The best order of 7 unequal ions on a ring

7 classical particles move on a circle of radius 1: 2 of kind A (charge q = 1), 4 of kind B (charge q = 2) and 1 of kind C (charge q = 3). A pair at chord distance r adds qq′/r. Find the order in the ground state, and enclose its energy E₀.

Bounds, including the cost of other orders, are rounded outwards (lower ones down, upper ones up), and the closest rival's energy down and its slack up. Percentages come from the printed bounds.

Clusters first. Each pair is best off diametrically opposite, which gives AA 1 × 0.5, AB 8 × 1, AC 2 × 1.5, BB 6 × 2, BC 4 × 3. So E₀ ≥ 35.5. The sum of a triple's three such pair energies has the minimum (certified as below) AAB 2.859 (×4), AAC 3.954 (×1), ABB 4.569 (×12), ABC 6.228 (×8), BBB 6.928 (×4), BBC 9.206 (×6). Each pair lies in 5 triples, and dividing the total by 5 gives E₀ ≥ 40.59. The 35 clusters of 4, divided by 10, give 44.63. The 21 clusters of 5, divided by 10, give 48.00.

In a fixed cyclic order a pair's angle θ stays between 0 and 2π, and with r = 2 sin(θ/2) its energy has a second derivative of at least (1/8)qq′. Under shifts δ with Σqδ = 0, the pairs' Taylor terms ½ × (1/8)qq′(δ − δ′)² add up to (13/16)Σqδ², as Σq = 13. So trial angles with net torques G (per radian) bound their whole order by E ≥ E_trial − Σ (4/13)G²/q. Take ABBBBAC at 0, 44.8, 100, 155.4, 210.6, 255.3, 307.7 degrees. For each later particle, a row gives the distance, the pair energy and the torque on that particle, each calculated from the angles.
A₁ | 0.762, 2.6241872, 3.1834 | 1.532, 1.3054073, 0.5477 | 1.954, 1.0234937, 0.1116 | 1.929, 1.0367449, −0.1418 | 1.584, 0.631507, −0.2436 | 0.881, 3.4035008, −3.466
B₂ | 0.927, 4.3168943, 4.1287 | 1.644, 2.4326637, 0.8422 | 1.985, 2.0154546, 0.1255 | 1.93, 1.0364979, −0.1413 | 1.499, 4.0024886, −1.7674
B₃ | 0.93, 4.3025368, 4.0976 | 1.644, 2.4326637, 0.8422 | 1.954, 1.0236889, 0.1121 | 1.942, 3.0898346, −0.3809
B₄ | 0.927, 4.3168943, 4.1287 | 1.531, 1.3063644, 0.5491 | 1.942, 3.0898346, 0.3809
B₅ | 0.761, 2.629756, 3.1981 | 1.499, 4.0024886, 1.7674
A₆ | 0.883, 3.3974635, 3.4523
particle | G | slack
A₁ | 0.0087 | 2.3×10⁻⁵
B₂ | −0.0043 | 2.8×10⁻⁶
B₃ | 0.0054 | 4.5×10⁻⁶
B₄ | −0.0073 | 8.2×10⁻⁶
B₅ | −0.0109 | 1.8×10⁻⁵
A₆ | 0.0221 | 0.00015
C₇ | −0.0137 | 1.9×10⁻⁵
The rows' pair energies sum to 10.0248409 + 13.8039991 + 10.848724 + 8.7130933 + 6.6322446 + 3.3974635. The minimum for ABBBBAC is therefore in [53.42013, 53.42037].

trial for ABBBBAC | lower | upper | gap/E₀
equal spacing | 51.8 | 53.7 | 3.6%
equilibrium rounded to 5° | 53.26 | 53.45 | 0.36%
equilibrium rounded to 1° | 53.387 | 53.424 | 0.069%
equilibrium rounded to 0.1° | 53.42013 | 53.42037 | 0.00045%
Measured from the final upper bound, the cluster bounds leave 34%, 24%, 16% and 10%.

The closest rival, ABBBABC, taken at 0, 45, 100, 155, 199, 243, 307, has the torques −0.042, −0.091, 0.004, −0.051, −0.036, 0.097, 0.12, so it can't go below its energy less its slack, 53.4494 − 0.0056 = 53.4438. Certifying all 9 orders (up to rotation and reflection) at their equilibria, in interval arithmetic, took 0.02 s.
rank | order | spacings, each to the nearest degree | E, at least
1 | ABBBBAC | 45, 55, 55, 55, 45, 52, 52 | 53.42034
2 | ABBBABC | 45, 55, 55, 44, 44, 64, 53 | 53.4483
3 | ABBABBC | 45, 55, 44, 44, 55, 64, 53 | 53.4535
4 | ABABBBC | 44, 44, 44, 55, 56, 64, 52 | 53.4566
5 | ABBABCB | 44, 55, 44, 44, 64, 64, 44 | 53.4789
6 | AABBBBC | 34, 44, 55, 55, 56, 64, 52 | 53.4818
7 | ABABBCB | 44, 44, 44, 55, 65, 64, 44 | 53.4881
8 | AABBBCB | 34, 43, 55, 56, 65, 64, 44 | 53.523
9 | AABBCBB | 34, 43, 55, 65, 65, 55, 43 | 53.529
The first equilibrium's energy is at most 53.42035. So 53.42034 ≤ E₀ ≤ 53.42035, and the ground state is ABBBBAC. Any inequivalent order costs at least 0.027 more, about 0.051% of E₀.